From density inequalities to an energy bound: Gd³⁸⁺

Gd³⁸⁺ (iron-like gadolinium) has 26 electrons and a fixed nucleus, with H = Σᵢ(−½∇ᵢ² − 64/rᵢ) + W (continuum, nonrelativistic, atomic units), where W sums 1/rᵢⱼ over 325 pairs. A state with density ρ has kinetic energy T ≥ K∫ρ^(5/3) with K = 2.235 (Lieb–Thirring, with Frank, Hundertmark, Jex and Nam's constant), and ⟨W⟩ ≥ D(ρ) − C∫ρ^(4/3) with C = 1.68 (Lieb–Oxford), where D is the Hartree energy. Use them to bound Gd³⁸⁺'s lowest energy E.

Bounds are rounded outwards (lower ones down, upper ones up). Gaps and percentages come from the printed numbers.

The Hartree–Fock determinant [Ar] 3d⁸ ³F gives E ≤ −9868. It has T = 9869 against K∫ρ^(5/3) = 7245, and a repulsion 177 below its Hartree energy against the allowance C∫ρ^(4/3) = 379 (ρ spherically averaged). So Lieb–Thirring gives away 2624, or 27% of T, and Lieb–Oxford 202.

Without W, Lieb–Thirring gives E ≥ −1.471 × 64² × 26^(1/3) ≥ −17850, where the exact shells give −64²(2/2 + 8/8 + 16/18) ≥ −11833. To keep W, use D(ρ) ≥ ∫Vρ − D(σ), which drops D(ρ − σ) ≥ 0. Here σ is a sum of Gaussians of charges q and radii a, with the potential V = Σq erf(r/a)/r. Then E ≥ 26μ − D(σ) + ∫min[Kρ^(5/3) − Cρ^(4/3) − (64/r − V + μ)ρ], minimized over ρ at each point. With (q, a) = (0.31, 0.0038), (1.8, 0.018), (6.8, 0.055), (17.2, 0.15) and μ = −110, E ≥ −15551. That is still 3718 below the bare shells.

Instead, apply Lieb–Thirring only to a share ε of T, just to tame the concave term, and keep the rest exact. As f(ρ) = εKρ^(5/3) − Cρ^(4/3) ≥ −C²ρ/(4εK), that costs about εT + 26C²/(4εK) = 9869ε + 8.21/ε, which suggests ε ≈ 0.029. The full bound is best at ε = 0.028, which leaves 26 electrons in h = −0.486∇² − 64/r + V − C²/(0.112K), a shift of about 11.3. Then (q, a) = (1.3, 0.014), (6.4, 0.059), (18.4, 0.19) gives D(σ) ≤ 2000.39 (the unrounded sum of self-energies near 48.2, 277, 711 and cross terms near 155, 142, 668) and, per electron, the lower bounds 1s² −1832.68, 2s² −350.08, 2p⁶ −336.12, 3s² −128.00, 3p⁶ −122.16, 3d⁸ −111.81, so E ≥ −8265.68 − 2000.39 ≥ −10267.

A better line under f is a tangent to its convex envelope g, taken at the local value of σ: f(ρ) ≥ g(σ) + g′(σ)(ρ − σ). For ε = 0.038, g = f above ρ = (C/(2εK))³ = 968, where the determinant has about 7.4 electrons. Now h = −0.481∇² − 64/r + V + g′(σ), with (q, a) = (0.21, 0.0074), (1.2, 0.017), (6.3, 0.06), (18.4, 0.19). The tables give its terms at a few radii (adding V's parts as rounded), and then its filled levels beside the unscreened ones.

r | σ | V | g′(σ)
0.01 | 51600 | 20 + 71 + 117 + 109 = 317 | 113
0.02 | 16200 | 10 + 54 + 114 + 109 = 287 | 33.9
0.05 | 3070 | 4 + 24 + 96 + 107 = 231 | −2.66
0.1 | 691 | 2 + 12 + 62 + 100 = 176 | −8.31
0.2 | 159 | 1 + 6 + 31 + 79 = 117 | −8.31
0.5 | 0.473 | 0.4 + 2.4 + 12.6 + 36.8 = 52.2 | −8.31

subshell | electrons | −64²/(1.924n²) | determinant's orbital energy | level ≥
1s | 2 | −2129 | −1812 | −1792.46
2s | 2 | −532 | −345 | −346.20
2p | 6 | −532 | −332 | −334.28
3s | 2 | −237 | −121 | −125.35
3p | 6 | −237 | −115 | −119.99
3d | 8 | −237 | −105 | −110.20

With D(σ) ≤ 1997.78 (the unrounded sum of self-energies near 2.38, 33.8, 264, 711 and cross terms near 15.3, 24.7, 22.9, 137, 131, 656) and ∫[σg′(σ) − g(σ)] ≤ 80.73, E ≥ −8135.24 − 1997.78 − 80.73 ≥ −10214. Other shares, with σ refitted, give:

ε | constant shift: E ≥ | tangent: E ≥ | gain
0.009 | −10694 | −10694 | none
0.02 | −10302 | −10288 | 14
0.08 | −10640 | −10298 | 342
0.2 | −12159 | −10649 | 1510

Evaluating each step in the determinant splits the gap (uncertified):

step | constant, ε = 0.028 | tangent, ε = 0.038
Lieb–Oxford | 202.0 | 202.0
Lieb–Thirring on εT | 73.5 | 99.7
replacing f by a line | 117.1 | 39.3
D(ρ − σ) | 0.3 | 0.2
the rest (orbital relaxation, mesh and rounding) | 6.1 | 4.8

The pointwise, constant and tangent bounds miss the determinant by 58%, 4.0% and 3.5% of its energy. In the last, Lieb–Oxford causes 58% of the gap. The bound −10214 closes 82% of the bare shells' gap. Onsager's smearing, which needs no share of T, gives the best bound, E ≥ −10031. The pointwise, constant and tangent bounds took 0.4, 0.6 and 3 seconds, but the constant one started from the σ of Onsager's bound, which took 2.